BHe⁶⁺ at a bond length of 1: a moment bootstrap for the energy, and which identities to add

An electron moves around two fixed nuclei on the z axis: A, of charge 5, at z = −0.5, and B, of charge 2, at z = 0.5. The boron nucleus is A, not B. The electron's distances are a from A and b from B. E is the ground-state energy. In atomic units, without the constant Coulomb energy between A and B,
  H = −∇²/2 + V, with V = −5/a − 2/b.
A large variational calculation gives E ≈ −14.5183 (computed), and the continuum starts at 0. The task is to prove a lower bound without a basis set.

Use the prolate spheroidal coordinates λ = a + b and μ = a − b, and let p = λ² − μ², so that λ ≥ 1, −1 ≤ μ ≤ 1 and V = 6μ/p − 14λ/p. The lowest state is unique and has no nodes, so it is a function of λ and μ. With Δ = ∇²,
  |∇λ|² = 4(λ² − 1)/p, |∇μ|² = 4(1 − μ²)/p, ∇λ·∇μ = 0, Δλ = 8λ/p, Δμ = −8μ/p.

Let ψ be the lowest state, ⟨X⟩ the mean of X with weight |ψ|², and g = ∇ ln ψ. For any function f, ⟨f(H − E)⟩ = 0, which after integrating by parts reads
  ⟨f|g|²/2 + f(V − E) − Δf/4⟩ = 0.
For any vector field Y, integrating by parts gives
  ⟨Y·g + div Y/2⟩ = 0,
where div(h∇v) = ∇h·∇v + hΔv. Here Y and ∇f must stay bounded near the charges, have no jumps, and grow at most like a power, so that no boundary term is left. The bootstrap keeps a few of these identities, forgets that they come from a wave function, and allows any probability distribution of the configuration and of g that satisfies them. The bound is the lowest energy of any allowed distribution. An identity that this distribution already satisfies can't improve it alone. One that it violates may not either, if other distributions tie with it. To prove a bound, add the identities with multipliers, so that f and Y become sums. Completing the square in g gives
  ⟨f(V − E) − Δf/4 + div Y/2 − |Y|²/(2f)⟩ ≤ 0, provided that f ≥ 0.
So if the function in these brackets is nowhere negative with E₀ in place of E, then (E − E₀)⟨f⟩ ≥ 0, and E ≥ E₀. “Proved” means that this was verified rigorously for all configurations by Bernstein subdivision. Proved bounds are rounded down, and the gaps and their percentages come from the bounds and E as printed. Limits are for ε → 0⁺, and a vanishing probability can still add to a mean that is large there. The distributions are rounded, so they meet even the kept identities only to within about 3% of their terms.

Each round scans a list of 17 simple identities for single additions, taking each f with its matching Y. It also looks for groups, by adding all the identities up to some degree and, if they gain, dropping the least useful in turn. It sets aside additions that gain too little, are numerically doubtful, or would bring more than 6 new identities or 17 in all. Of the rest it keeps the one with the largest estimate of ln(old gap/new gap)/(n + 1), even if another has a better bound. Here n is the number of identities added, and the gap is to the computed E. Any other additions shown are picked afterwards, and only if their bounds are worse and don't nearly tie. The tests on the distributions also come afterwards, and play no part in the choice.

Start with (1) and (2):
  (1) f = 1: ⟨|g|²⟩/2 + 6⟨μ/p⟩ − 14⟨λ/p⟩ − E = 0.
  (2) Y = ∇λ: ⟨∇λ·g⟩ + 4⟨λ/p⟩ = 0.
With f = 1 and Y = 5∇λ, E ≥ −50 is proved, which leaves a gap of 35 to the computed E.
The allowed distribution with the lowest energy is about this one (computed), which no wave function has:
  probability 1 at λ = 1/ε + 1, μ = 0 (far away, in the midplane), with g = −5∇λ
  probability 10ε at λ = 1, μ = ε − 1 (at A), with g = −5∇λ

Round 1. Some of the candidate identities, tested on this distribution with E = −50:
  (3) f = λ: ⟨λ|g|²⟩/2 − 2⟨λ/p⟩ − 14⟨λ²/p⟩ + 6⟨λμ/p⟩ − E⟨λ⟩ = 0.
    Here the left side tends to +∞.
  (4) Y = λ∇λ: ⟨λ∇λ·g⟩ + 6⟨λ²/p⟩ − 2⟨1/p⟩ = 0.
    Here the left side tends to −∞.
  (5) Y = ∇μ: ⟨∇μ·g⟩ − 4⟨μ/p⟩ = 0.
    Here the left side is 0 + 20.0 ≈ 20.0.
  (6) f = μ: ⟨μ|g|²⟩/2 + 2⟨μ/p⟩ − 14⟨λμ/p⟩ + 6⟨μ²/p⟩ − E⟨μ⟩ = 0.
    Here the left side is 0 − 10.0 + 70.0 + 30.0 + 0 ≈ 90.0.
  (7) Y = μ∇λ: ⟨μ∇λ·g⟩ + 4⟨λμ/p⟩ = 0.
    Here the left side is 0 − 20.0 ≈ −20.0.
  (8) Y = μ∇μ: ⟨μ∇μ·g⟩ + 2⟨1/p⟩ − 6⟨μ²/p⟩ = 0.
    Here the left side is 0 + 10.0 − 30.0 ≈ −20.0.
Adding identities to those kept so far would give (computed):
  (3) and (4): E ≥ −47
  (5): E ≥ −24
  (6) and (7): E ≥ −46
  (8): E ≥ −17
Keep (8). With f = 1 and Y = 2.8∇λ − 2.6μ∇μ, E ≥ −16.8 is proved, which leaves a gap of 2.3.
The allowed distribution with the lowest energy is about this one (computed), which no wave function has:
  probability 1 at λ = 1.195, μ = −0.83 (0.18 from A), with g = −2.8∇λ − 2.16∇μ

Round 2. Some of the candidate identities, tested on this distribution with E = −16.8:
  (5) as above.
    Here the left side is −3.64 + 4.49 ≈ 0.85.
  (7) as above.
    Here the left side is 5.38 − 5.37 ≈ 0.01.
  (3) as above.
    Here the left side is 15.5 − 3.2 − 27.0 − 8.1 + 20.1 ≈ −2.7.
  (4) as above.
    Here the left side is −7.8 + 11.6 − 2.7 ≈ 1.1.
  (6) as above.
    Here the left side is −10.8 − 2.2 + 18.8 + 5.6 − 13.9 ≈ −2.5.
  (9) Y = λ∇μ: ⟨λ∇μ·g⟩ − 4⟨λμ/p⟩ = 0.
    Here the left side is −4.35 + 5.37 ≈ 1.02.
Adding identities to those kept so far would give (computed):
  (3) and (4): no gain (meaning under about 1% of what is left to gain)
  (5), (6) and (7): E ≥ −14.72
  (5): E ≥ −15.27
  (9): E ≥ −16.01
Keep (5), (6) and (7). Leaving one of them out would give, for example (computed):
  (5) and (7) alone: E ≥ −15.27
  (5) and (6) alone: E ≥ −15.26
With f = 1 − 0.7μ and Y = (2.57 − 1.8μ)∇λ + (1.73 − 2.12μ)∇μ, E ≥ −14.73 is proved, which leaves a gap of 0.21.
The allowed distribution with the lowest energy is about this one (computed), which no wave function has:
  probability 0.87 at λ = 1.213, μ = −0.82 (0.20 from A), with g = −2.57∇λ − 2.2∇μ
  probability 0.13 at λ = 1.21, μ = 0.8 (0.21 from B), with g = −2.57∇λ − 0.077∇μ

Round 3. Some of the candidate identities, tested on this distribution with E = −14.73:
  (10) Y = μ²∇μ: ⟨μ²∇μ·g⟩ + 4⟨μ/p⟩ − 8⟨μ³/p⟩ = 0.
    Here the left side is −2.12 − 3.07 + 4.16 ≈ −1.03.
  (9) as above.
    Here the left side is −3.83 + 3.72 ≈ −0.11.
  (11) f = λ²: ⟨λ²|g|²⟩/2 + 2⟨1/p⟩ − 6⟨λ²/p⟩ − 14⟨λ³/p⟩ + 6⟨λ²μ/p⟩ − E⟨λ²⟩ = 0.
    Here the left side is 16.5 + 2.5 − 11.0 − 31.1 − 6.8 + 21.7 ≈ −8.2.
  (12) Y = λ²∇λ: ⟨λ²∇λ·g⟩ + 8⟨λ³/p⟩ − 4⟨λ/p⟩ = 0.
    Here the left side is −8.9 + 17.8 − 6.0 ≈ 2.9.
Adding identities to those kept so far would give (computed):
  (10): E ≥ −14.647
  (9): no gain
  (11) and (12): no gain
Keep (10). With f = 1 − 0.51μ and Y = (2.56 − 1.3μ)∇λ + (1.87 − 1.748μ − 0.16μ²)∇μ, E ≥ −14.651 is proved, which leaves a gap of 0.13.
The allowed distribution with the lowest energy is about this one (computed), which no wave function has:
  probability 0.751 at λ = 1.213, μ = −0.65 (0.28 from A), with g = −2.56∇λ − 2.21∇μ
  probability 0.23 at λ = 1.216, μ = −1 (on the axis, 0.11 from A), with g = −2.56∇λ − 2.29∇μ
  probability 0.019 at λ = 1.22, μ = 0.9 (0.16 from B), with g = −2.57∇λ − 0.31∇μ

Round 4. Some of the candidate identities, tested on this distribution with E = −14.651:
  (3) as above.
    Here the left side is 14.2 − 3.0 − 25.3 − 6.7 + 17.8 ≈ −3.0.
  (11) as above.
    Here the left side is 17.2 + 2.4 − 10.8 − 30.7 − 8.1 + 21.6 ≈ −8.4.
  (12) as above.
    Here the left side is −8.8 + 17.5 − 5.9 ≈ 2.8.
  (4) as above.
    Here the left side is −7.2 + 10.8 − 2.4 ≈ 1.2.
Adding identities to those kept so far would give (computed):
  (11) and (12): no gain
  (3) and (4): no gain
  (3) and (11): E ≥ −14.589
Keep (3) and (11). Leaving one of them out would give, for example (computed):
  (3) alone: no gain
  (11) alone: no gain
With f = 1 − 0.058λ − 0.445μ + 0.01λ² and Y = (2.358 − 1.2μ)∇λ + (1.74 − 1.646μ − 0.2μ²)∇μ, E ≥ −14.591 is proved, which leaves a gap of 0.073.
The allowed distribution with the lowest energy is about this one (computed), which no wave function has:
  probability 0.833 at λ = 1.258, μ = −0.65 (0.30 from A), with g = −2.55∇λ − 2.21∇μ
  probability 0.095 at λ = 2.1, μ = −1 (on the axis, 0.55 from A), with g = −2.6∇λ − 2.33∇μ
  probability 0.066 at λ = 1.07, μ = −1 (on the axis, 0.035 from A), with g = −2.55∇λ − 2.28∇μ
  probability 0.006 at λ = 1, μ = 0.9 (between A and B, 0.050 from B), with g = −2.32∇λ − 0.18∇μ

Round 5. Some of the candidate identities, tested on this distribution with E = −14.591:
  (4) as above.
    Here the left side is −8.2 + 10.9 − 2.5 ≈ 0.2.
  (13) f = λ²μ: ⟨λ²μ|g|²⟩/2 + 2⟨μ/p⟩ − 4⟨λ²μ/p⟩ − 14⟨λ³μ/p⟩ + 6⟨λ²μ²/p⟩ − E⟨λ²μ⟩ = 0.
    Here the left side is −16.4 − 1.8 + 5.4 + 24.0 + 6.9 − 19.6 ≈ −1.5.
  (14) Y = λ²μ∇λ: ⟨λ²μ∇λ·g⟩ + 8⟨λ³μ/p⟩ − 4⟨λμ/p⟩ = 0.
    Here the left side is 9.5 − 13.7 + 4.4 ≈ 0.2.
  (12) as above.
    Here the left side is −11.9 + 18.2 − 5.9 ≈ 0.4.
Adding identities to those kept so far would give (computed):
  (4): E ≥ −14.578
  (13) and (14): E ≥ −14.584
  (12): E ≥ −14.581
Keep (4). With f = 1 − 0.041λ − 0.443μ + 0.013λ² and Y = (2.383 + 0.07λ − 1.15μ)∇λ + (1.81 − 1.614μ − 0.18μ²)∇μ, E ≥ −14.58 is proved, which leaves a gap of 0.062.
One more round was tried, but did not end in a better proved bound.

With 10 identities, the gap is 0.17% of the first one, and 0.42% of the binding energy.